Three lower bounds compared for a particle on the 4-sphere

(a) A particle on the unit 4-sphere has H = −∇² + V with V = −(1/2) cos θ + 4 cos²θ (ħ²/2m = 1), where θ is the angle from a pole. E₀ is its lowest energy. Bound E₀ by a solvable potential, by a factorization and by Temple's inequality.
(b) As in (a), with V = −2 cos θ + 4 cos²θ.

Bounds are rounded outwards (lower ones down, upper ones up), and energy variances are rounded up. Gaps, percentages and ratios of misses come from the rounded numbers as printed.

(a) The ground state has no node, so work among functions of θ alone. Here ∇²ψ = ψ″ + 3ψ′ cot θ, with weight sin³θ. With c = cos θ ∈ [−1, 1], V = 4c² − c/2.

Without V, level n is n(n + 3). Since
  V + 1/64 = 4c² − c/2 + 1/64 = 4(c − 1/16)² ≥ 0
min–max gives E₀ ≥ −1/64.

For real W(θ), integrating ‖ψ′ + Wψ‖² by parts gives H = A†A + U, with A = d/dθ + W and U = V + div W − W², where div W = W′ + 3W cot θ. As A†A ≥ 0, E₀ ≥ inf U, and a number lies under U if the difference can be written with no negative term. With W = (bc + a) sin θ, U = b²c⁴ + 2abc³ + (a² − b² + 5b + 4)c² + (−2ab + 4a − 1/2)c − a² − b, and inf U is largest near a = 0.0957 and b = −0.727. For W = (19/200 − 18c/25) sin θ,
  div W = −18c²/5 + 19c/50 + 18/25 and W² = −324c⁴/625 + 171c³/1250 + 163c²/320 − 171c/1250 + 361/40000
  U = 324c⁴/625 − 171c³/1250 − 7c²/64 + 21c/1250 + 28439/40000
  U − 7/10 = (324/625)(c² − 19c/144 − 1/8)² + 7c²/625 + (23/8000 − 3c/10000) ≥ 0
so E₀ ≥ 7/10 = 0.7.

Let E₁ be the next level in this sector. Without V, level n is n(n + 3). Since
  V + 1/64 = 4c² − c/2 + 1/64 = 4(c − 1/16)² ≥ 0
min–max gives E₁ ≥ 4 − 1/64 = 255/64 > 19/5. If E₁ ≥ ρ, then (H − E₀)(H − ρ) ≥ 0, so a state of mean energy η < ρ and variance σ² gives Temple's bounds η − σ²/(ρ − η) ≤ E₀ ≤ η.

For ψ = 1 + c/12 − c²/3, (H − 1)ψ = −4c⁴/3 + c³/2 + 23c²/24 − c/4 − 1/3. Averaging over the normalized measure, ⟨cⁿ⁺²⟩/⟨cⁿ⟩ = (n + 1)/(n + 5) and odd moments vanish, so ⟨c²⟩ = 1/5, ⟨c⁴⟩ = 3/35, ⟨c⁶⟩ = 1/21 and ⟨c⁸⟩ = 1/33. Then
  ‖ψ‖² = ⟨c⁴/9 − c³/18 − 95c²/144 + c/6 + 1⟩ = 1/105 − 19/144 + 1 = 4423/5040
  (ψ, (H − 1)ψ) = ⟨4c⁶/9 − 5c⁵/18 − 29c⁴/18 + 191c³/288 + 151c²/144 − 5c/18 − 1/3⟩ = 4/189 − 29/210 + 151/720 − 1/3 = −3637/15120
  ‖(H − 1)ψ‖² = ⟨16c⁸/9 − 4c⁷/3 − 83c⁶/36 + 13c⁵/8 + 299c⁴/192 − 13c³/16 − 83c²/144 + c/6 + 1/9⟩ = 16/297 − 83/756 + 299/2240 − 83/720 + 1/9 = 16277/221760
so η = 1 + (−3637/15120)/(4423/5040) = 9632/13269 and σ² = (16277/221760)/(4423/5040) − (3637/13269)² < 0.00851. Thus E₀ ≥ 9632/13269 − 0.00851/(19/5 − 9632/13269) > 0.72313.

So 0.72313 ≤ E₀ ≤ 0.72591, a gap of 0.38% of the zero-point energy (0.741). Numerically (uncertified) E₀ ≈ 0.725545. On the same scale the lower bounds −0.01563, 0.70000 and 0.72313 miss it by 100%, 3.4% and 0.33%, and the upper by 0.049%. Here Temple's inequality comes 0.025545/0.002415 ≈ 11 times closer than the factorization.

(b) With c = cos θ ∈ [−1, 1], V = 4c² − 2c.

Without V, level n is n(n + 3). Since
  V + 1/4 = 4c² − 2c + 1/4 = 4(c − 1/4)² ≥ 0
min–max gives E₀ ≥ −1/4.

With W = (bc + a) sin θ, U = b²c⁴ + 2abc³ + (a² − b² + 5b + 4)c² + (−2ab + 4a − 2)c − a² − b, and inf U is largest near a = 0.378 and b = −0.718. For W = (19/50 − 18c/25) sin θ,
  div W = −18c²/5 + 38c/25 + 18/25 and W² = −324c⁴/625 + 342c³/625 + 187c²/500 − 342c/625 + 361/2500
  U = 324c⁴/625 − 342c³/625 + 13c²/500 + 42c/625 + 1439/2500
  U − 407/720 = (c + 1/6)²[(324/625)(c − 25/36)² + 1/625] + (1/300)(c + 1) ≥ 0
so E₀ ≥ 407/720 > 0.5652.

Without V, level n is n(n + 3). Since
  V + 1/4 = 4c² − 2c + 1/4 = 4(c − 1/4)² ≥ 0
min–max gives E₁ ≥ 4 − 1/4 = 15/4.

For ψ = 1 + c/3 − c²/3, (H − 1)ψ = −4c⁴/3 + 2c³ + c²/3 − c − 1/3. Averaging over the normalized measure, ⟨cⁿ⁺²⟩/⟨cⁿ⟩ = (n + 1)/(n + 5) and odd moments vanish, so ⟨c²⟩ = 1/5, ⟨c⁴⟩ = 3/35, ⟨c⁶⟩ = 1/21 and ⟨c⁸⟩ = 1/33. Then
  ‖ψ‖² = ⟨c⁴/9 − 2c³/9 − 5c²/9 + 2c/3 + 1⟩ = 1/105 − 1/9 + 1 = 283/315
  (ψ, (H − 1)ψ) = ⟨4c⁶/9 − 10c⁵/9 − 7c⁴/9 + 22c³/9 + c²/9 − 10c/9 − 1/3⟩ = 4/189 − 1/15 + 1/45 − 1/3 = −337/945
  ‖(H − 1)ψ‖² = ⟨16c⁸/9 − 16c⁷/3 + 28c⁶/9 + 4c⁵ − 3c⁴ − 2c³ + 7c²/9 + 2c/3 + 1/9⟩ = 16/297 + 4/27 − 9/35 + 7/45 + 1/9 = 733/3465
so η = 1 + (−337/945)/(283/315) = 512/849 and σ² = (733/3465)/(283/315) − (337/849)² < 0.078. Thus E₀ ≥ 512/849 − 0.078/(15/4 − 512/849) > 0.5782.

So 0.5782 ≤ E₀ ≤ 0.6031, a gap of 2.9% of the zero-point energy (0.848). Numerically (uncertified) E₀ ≈ 0.59847. On the same scale the lower bounds −0.2500, 0.5652 and 0.5782 miss it by 100%, 3.9% and 2.4%, and the upper by 0.55%. Here Temple's inequality comes 0.03327/0.02027 ≈ 1.6 times closer than the factorization.